The monomer–dimer gas on the edge-decorated diamond lattice with two types of bond

The infinite edge-decorated diamond lattice has sites A to F in each cell (r₁,r₂,r₃). With a bare letter meaning cell 0, the bonds of type 1 are the translates of A–B, A–F(0,0,−1), B–C, B–D, C–F(0,−1,0) and D–F; those of type 2 are the translates of B–E(−1,0,0) and E–F. Dimers cover bonds, no two sharing a site, with activity 3z on type 1 and z on type 2, where z = 1. Bound the pressure p = lim (ln Z)/N per site.

Bounds are rounded outwards (lower ones down, upper ones up), and the gaps between them come from the printed numbers.

By Heilmann–Lieb the matching polynomial's roots are real, with squares x ≤ 4×9 = 36, as a path continues along bonds of total weight at most 9. So p is the mean of g(x) = ½ ln(1 + x), whose derivatives alternate in sign. By Godsil, ⟨xᵏ⟩ counts closed walks of length 2k on the tree of self-avoiding paths, each outward step weighted by its activity over z.

From A, C or D, the paths of 1, 2, … steps weigh 6, 42, 114, 810, 2214, and the closed walks of 2, 4, … steps 6, 6² + 2×3×7 = 78, 6³ + 2×6×42 + 2×3×7² + 114 = 1128, then 17286 and 274584.
From B or F, the paths of 1, 2, … steps weigh 10, 28, 198, 540, 3834, and the closed walks of 2, 4, … steps 10, 10² + 3×3×3 + 1 = 128, 10³ + 2×10×28 + 3×3×3² + 1² + 198 = 1840, then 28124 and 446200.
From E, the paths of 1, 2, … steps weigh 2, 18, 54, 378, 1026, and the closed walks of 2, 4, … steps 2, 2² + 2×9 = 22, 2³ + 2×2×18 + 2×9² + 54 = 296, then 4390 and 68648.

For k = 0, 1, …, the moments mₖ = ⟨xᵏ⟩ begin 1, 20/3, 256/3, 3680/3, 56248/3, 892400/3, 14518288/3, 240520160/3. The means of (36 − x)xᵏ begin 88/3, 464/3, 5536/3, 76232/3, 1132528/3, 17608112/3.

A Gauss, Radau or Lobatto rule replaces the spectrum by a few weighted nodes with the same moments up to order K, fixing none, one or both ends of x's range as nodes. The others are the roots of a polynomial that is orthogonal under the weight which vanishes at those ends. The rule integrates a Hermite interpolant of g, whose remainder has one sign, so rules with a node at 0 give lower bounds and the others upper bounds.
K = 1: Lobatto gives (22/27) g(0) + (5/27) g(36), so p ≥ 0.334.
   Gauss gives g(20/3), so p ≤ 1.019.
K = 2: Radau gives (23/48) g(0) + (25/48) g(64/5), so p ≥ 0.683.
   Radau gives (484/507) g(58/11) + (23/507) g(36) ≈ 0.8765 + 0.0819, so p ≤ 0.959.
K = 3: Lobatto gives (236/519) g(0) + 0.5386 g(346/29) + (7/1047) g(36) ≈ 0 + 0.689 + 0.012, so p ≥ 0.701.
   Gauss, from the roots of 23x² − 370x + 504, gives 0.6052 g(1.502) + 0.3948 g(14.58) ≈ 0.278 + 0.542, so p ≤ 0.820.
K = 4: Radau, from the roots of 28x² − 635x + 2976, gives (283/744) g(0) + 0.3479 g(6.618) + 0.27175 g(16.061) ≈ 0 + 0.353 + 0.385, so p ≥ 0.738.
   Radau, from the roots of 472x² − 7187x + 8202, gives 0.577007 g(1.2426) + 0.421426 g(13.984) + 0.00156708 g(36) ≈ 0.2330 + 0.5704 + 0.0028, so p ≤ 0.807.
K = 5: Lobatto, from the roots of 2734x² − 59880x + 265253, gives 0.3733 g(0) + 0.3343 g(6.165) + 0.2922 g(15.74) + 0.0002067 g(36) ≈ 0 + 0.329 + 0.412 + 0.0004, so p ≥ 0.741.
   Gauss, from the roots of 566x³ − 14520x² + 87247x − 36900, gives 0.4568 g(0.4571) + 0.3197 g(8.587) + 0.2235 g(16.61) ≈ 0.086 + 0.361 + 0.321, so p ≤ 0.768.
K = 6: Radau, from the roots of 1025x³ − 33482x² + 320990x − 830694, gives 0.34978 g(0) + 0.23386 g(4.171) + 0.24906 g(11.303) + 0.16730 g(17.19) ≈ 0 + 0.1921 + 0.3126 + 0.2427, so p ≥ 0.747.
   Radau, from the roots of 148519x³ − 3688912x² + 21048970x − 7577337, gives 0.4437 g(0.3856) + 0.3151 g(8.081) + 0.2411 g(16.37) + 5.012×10⁻⁵ g(36) ≈ 0.072 + 0.348 + 0.344 + 9×10⁻⁵, so p ≤ 0.765.

Gaps are relative to the last row's midpoint, p ≈ 0.749, and K = 9 is skipped.
K | p ≥ | p ≤ | gap/p
6 | 0.747 | 0.765 | 2.4%
7 | 0.7477 | 0.7539 | 0.83%
8 | 0.7489 | 0.7530 | 0.55%
10 | 0.74930 | 0.75022 | 0.12%
11 | 0.74932 | 0.74964 | 0.043%
These rules and 11 exact moments took 0.2 s. The Mayer series begins 10/3 − 64/3 + 1840/9 − 7031/3 ≈ −2157, with growing terms. At K = 8, knowing only x ≤ 72 gives p ≤ 0.7535, and having no ceiling p ≤ 0.7539, which multiply the gap by 1.1 and 1.2.

The covered share of the sites is ρ = ⟨zx/(1 + zx)⟩. Its derivatives in x alternate too, and the rules without the top node are Padé approximants. These are the first few.
ρ ≤ 20z/(3 + 20z) ≤ 0.8696
ρ ≥ 100z/(15 + 192z) ≥ 0.4830
ρ ≤ (460z + 1512z²)/(69 + 1110z + 1512z²) ≤ 0.7329
ρ ≥ (560z + 5532z²)/(84 + 1905z + 8928z²) ≥ 0.5580
ρ ≤ (11320z + 145504z² + 110700z³)/(1698 + 43560z + 261741z² + 110700z³) ≤ 0.6405
K = 11 gives 0.5810 ≤ ρ ≤ 0.5828. The Bethe approximation, which ignores rings, gives p ≈ 0.74940, and that is not excluded by the bounds.